Ground-space overlaps and the gap of a 5-state chain with a matrix-product ground state

On an infinite chain with the states |0⟩, |1⟩, |2⟩, |3⟩, |4⟩, Ω has amplitudes ⋯A(s₁)A(s₂)⋯, where
A(0) = [[0,3,0], [0,0,2], [3,0,0]]
A(1) = [[2,0,0], [0,2,0], [0,0,−2]]
A(2) = [[0,0,2], [1,0,0], [0,3,0]]
A(3) = [[0,0,1], [−2,0,0], [0,−1,0]]
A(4) = [[0,1,0], [0,0,1], [−2,0,0]]
In H = Σhᵢ, each h projects 2 adjacent sites on the kernel of their density matrix in Ω. Bound the bulk gap Δ.

All bounds are rounded outwards (lower ones down, upper ones up). Percentages come from the printed bounds.

The entries of A(s₁)A(s₂) give the 2-site states that occur in Ω:
(1,1): 3|02⟩ − 6|03⟩ + 4|11⟩ + 6|20⟩ − 4|24⟩ + 3|30⟩ − 2|34⟩ + |42⟩ − 2|43⟩
(1,2): 6|01⟩ + 6|10⟩ + 2|14⟩ + 6|22⟩ − 2|23⟩ + 3|32⟩ − |33⟩ + 2|41⟩
(1,3): 6|00⟩ + 3|04⟩ + 4|12⟩ + 2|13⟩ − 4|21⟩ − 2|31⟩ + 2|40⟩ + |44⟩
(2,1): 6|00⟩ − 4|04⟩ + 2|12⟩ − 4|13⟩ + 2|21⟩ − 4|31⟩ + 3|40⟩ − 2|44⟩
(2,2): 6|02⟩ − 2|03⟩ + 4|11⟩ + 3|20⟩ + |24⟩ − 6|30⟩ − 2|34⟩ + 3|42⟩ − |43⟩
(2,3): −4|01⟩ + 4|10⟩ + 2|14⟩ + 2|22⟩ + |23⟩ − 4|32⟩ − 2|33⟩ − 2|41⟩
(3,1): 6|01⟩ − 6|10⟩ + 4|14⟩ + 3|22⟩ − 6|23⟩ − |32⟩ + 2|33⟩ − 4|41⟩
(3,2): 9|00⟩ + 3|04⟩ − 6|12⟩ + 2|13⟩ + 6|21⟩ − 2|31⟩ − 6|40⟩ − 2|44⟩
(3,3): 6|02⟩ + 3|03⟩ + 4|11⟩ + 6|20⟩ + 3|24⟩ − 2|30⟩ − |34⟩ − 4|42⟩ − 2|43⟩
They span 9 of 25 dimensions. Products of length 2 span all 3×3 matrices and 3 sites have exactly 9 zero-energy states. So on any longer stretch those differ only by their end indices, and Ω is the infinite chain's only one.

Lower bounds. Let εₘ be the least nonzero level of m consecutive terms with open ends. Terms more than 1 apart commute, so their products are ≥ 0, and ‖h‖ ≤ 1. Squaring the block and adding its translates, as Knabe did, then gives Δ ≥ (mεₘ − 1)/(m − 1), which no length below makes positive. A semidefinite program also finds a γ for which H² − γH splits into positive m-term pieces and positive distant products, so Δ ≥ γ.
m | largest matrix | εₘ ≥ | unknowns in the program | γ | seconds
2 | 42 | 0.1291 | 51 | fails (≈ −0.44) | 0.05
3 | 209 | 0.1267 | 2301 | 0.0759 | 5

The transfer map E(X) = ΣA(s)XA(s)ᵀ is [[4,10,5], [5,4,5], [13,10,4]] on X₁₁,X₂₂,X₃₃ and [[4,7,0], [5,−4,4], [7,5,−4]] on X₁₂,X₂₃,X₃₁ (likewise transposed). From (x − 19)(x² + 7x + 16)(x³ + 4x² − 71x − 320)² = 0 its top eigenvalue is λ = 19, with left eigenvector L = diag(7, 8, 5) and right R = diag(5, 4, 7). The next in modulus is 8.59, so the correlation length is 1.26.

Inner products of n-site ground states are entries of Eⁿ, here block by block:
E²: [[131,130,90], [105,116,65], [154,210,131]]; [[51,0,28], [28,71,−32], [25,9,36]]
E³: [[2344,2730,1665], [1845,2164,1365], [3369,3690,2344]]; [[400,497,−112], [243,−248,412], [397,319,−108]]
They fix δ = ‖G_XY G_YZ − G_XYZ‖, where G projects on the zero-energy states of adjacent stretches X, Y, Z. Following Fannes, Nachtergaele and Werner, cover the chain by blocks XY of m terms, s = |X| = |Z| sites apart. Each is at least εₘ(1 − G), and those projectors add up to an operator with gap at least 1 − 2δ. Averaging over the s placements gives Δ ≥ (s/m)εₘ(1 − 2δ):
2+1+2 sites: δ ≤ 0.699, no bound
2+2+2 sites: δ ≤ 0.257, Δ ≥ (2/3)·0.1267·0.486 ≥ 0.0410
Nachtergaele's martingale method instead sorts an excitation by the leftmost site Z at which it leaves the ground space. If YZ has n sites and m terms, X is infinite and δ√n < 1, then Δ ≥ εₘ(1 − δ√n)²/m:
∞+2+1 sites: δ ≤ 0.287, δ√3 ≤ 0.498, Δ ≥ 0.1291·0.502²/2 ≥ 0.0162
∞+3+1 sites: δ ≤ 0.141, δ√4 ≤ 0.282, Δ ≥ 0.1267·0.718²/3 ≥ 0.0217

One site has density matrix [[701,0,0,0,46], [0,408,0,0,0], [0,0,416,−42,0], [0,0,−42,229,0], [46,0,0,0,184]]/1938. A single mode Σₓe^(ikx)(Oₓ − ⟨O⟩)Ω is orthogonal to Ω, so Δ is at most its energy f/S, where f and S are the Fourier sums over all x of ⟨O₀†HOₓ⟩ and of the connected Cₓ = ⟨O₀†Oₓ⟩. Cₓ and S come from unrounded values. The 9 best distinct bounds from the |s⟩⟨t|, with k the best multiple of π/2 or π/3 for each O:
O | ⟨O⟩ | C₀, C₁, C₂ | f | k | S | Δ ≤
|0⟩⟨1| | 0 | 4/19, −0.0214, 0.0140 | 0.1540 + 0.005493 cos k | π | 0.2917 | 0.510
|0⟩⟨2| | 0 | 208/969, 411/6137, 0.0303 | 0.1583 − 0.01846 cos k | 0 | 0.4578 | 0.306
|0⟩⟨3| | 0 | 229/1938, −4/323, 0.00775 | 0.08713 + 0.005694 cos k | π | 0.1656 | 0.492
|0⟩⟨4| | 23/969 | 0.0944, −0.0154, 0.000812 | 0.06866 + 0.0003437 cos k | π | 0.1255 | 0.545
|1⟩⟨0| | 0 | 701/1938, −0.0214, 0.0140 | 0.4120 + 0.01115 cos k | π | 0.4429 | 0.906
|1⟩⟨2| | 0 | 208/969, −224/6137, 162/6859 | 0.2502 − 0.02886 cos k | π | 0.3656 | 0.764
|1⟩⟨3| | 0 | 229/1938, 0.00989, 0.00197 | 0.130 + 0.00599 cos k | 0 | 0.147 | 0.926
|2⟩⟨0| | 0 | 701/1938, 411/6137, 0.0303 | 0.433 − 0.0210 cos k | 0 | 0.605 | 0.681
|2⟩⟨1| | 0 | 4/19, −224/6137, 162/6859 | 0.2521 − 0.01024 cos k | π | 0.3615 | 0.726
Optimizing a plane wave of one tensor that replaces the A's on 1, 2, 3 sites (36, 180, 900 parameters, 4 s) gives Δ ≤ 0.154, 0.132, 0.129 at k = π.

So 0.0759 ≤ Δ ≤ 0.129, a width of 41% of the upper bound. Overlapping blocks reach 32% of the upper bound, and the martingale method 17%.